Young-diagram inequalities for an SU(3) branched chain with four sites and three pendant sites per cell

For each n ∈ ℤ, the sites aₙ, bₙ, cₙ and dₙ have three states (colours), P swaps two sites, and

H = Σₙ [P(aₙ, bₙ) + P(bₙ, cₙ) + P(bₙ, dₙ) + P(bₙ, bₙ₊₁)].

Bound the ground-state energy per cell, e, in exact rationals.

Bounds and percentage ranges are rounded outwards (lower ends down, upper ends up), but values after ≈ are rounded to the nearest. The gap and percentages come from the printed bounds.

Averaged over n, let x = ⟨P(aₙ, bₙ) + P(bₙ, cₙ) + P(bₙ, dₙ)⟩/3 and y = ⟨P(bₙ, bₙ₊₁)⟩, so that e = 3x + y. A block here is two groups of sites, with one coupling inside each and one between them. The sum P(A) of all swaps in a group equals Σ(column − row) over the boxes of its Young diagram, which has at most three rows and is written by row lengths. The swaps across are P(A; B) = P(A ∪ B) − P(A) − P(B), and α⊗β → γ gives the diagrams of A, B and A ∪ B. A block's lowest level, averaged over its images under the lattice's symmetries, is a linear inequality on the means, and a linear program combines these.

Single bonds give x ≥ −1 and y ≥ −1, so e ≥ −3 − 1 = −4. Such blocks of three gain nothing in x and y alone.

Blocks of four sites:
- P(a₁, c₁, d₁; b₁) is least for [21]⊗[1] → [211], at −2 − 0 = −2, so x ≥ −2/3 (the last optimum had −1).
- P(b₁, a₂, b₃; b₂) is least for [21]⊗[1] → [211], at −2 − 0 = −2, so x + 2y ≥ −2 (was −3).
Then e = (5/2)x + (1/2)(x + 2y) ≥ −5/3 − 1 = −8/3 ≈ −2.6667. An optimal point is x = −2/3, y = −2/3.

Blocks of five sites:
- P(a₁, c₁, d₁, b₂; b₁) is least for [22]⊗[1] → [221], at −2 − 0 = −2, tied with [31]⊗[1] → [311], so 3x + y ≥ −2 (was −8/3).
Then e = (3x + y) ≥ −2. An optimal point is x = −1/2, y = −1/2. Such blocks of six gain nothing in x and y alone.

All two-group blocks of up to six among nine consecutive sites (ordered a₁, b₁, c₁, d₁, a₂, …), with 10 unknowns, stay at −2.

From above, take products of antisymmetrized blocks. A swap is −1 inside one, and between blocks its mean is the chance of equal colours. Periods of 1, 2 and 3 cells were searched.
- Single sites, repeated every two cells: give colour 1 to a₁, c₁, d₁, a₂, c₂, d₂, colour 2 to b₁ and colour 3 to b₂. Then x = 0 and y = 0, so e ≤ 0.
- Pairs, repeated every two cells: antisymmetrize b₁c₁ in colours {1, 2} and b₂c₂ in colours {2, 3}; give colour 1 to a₂, d₂ and colour 3 to a₁, d₁. Then x = (4×0 − 2×1)/6 = −1/3 and y = 1/4, so e ≤ −3/4 = −0.75.
- Up to three sites, repeated every cell: antisymmetrize b₁c₁d₁ in a singlet; give colour 1 to a₁. Then x = (1/3 − 2×1)/3 = −5/9 and y = 1/3, so e ≤ −4/3 ≈ −1.3333.

Numerically, weighted clusters of 9 sites certify e ≥ −1.881 (0.6 s for the best cluster tried), and a matrix-product state of bond dimension 32 certifies e ≤ −1.822 (7 s). The gap between the rational bounds −2 and −4/3 is 0.667, about 21% of the best upper bound's depth below the infinite-temperature energy of 4/3. By the numerical bounds, the rational lower bound's own error is 17 to 27% of that gap.

The matrix-product state has x = −0.618 and y = 0.033 (uncertified).

With coupling J on the y bonds, e = 3x + Jy. Other blocks then matter too:
- P(b₁, a₂, c₂, d₂, b₃; b₂) is least for [32]⊗[1] → [321], at 0 − 2 = −2, tied with [41]⊗[1] → [411], so 3x + 2y ≥ −2.

J | optimal x, y | e ≥
0 to 2 | −2/3, 0 | −2
2 to 4 | 0, −1 | −J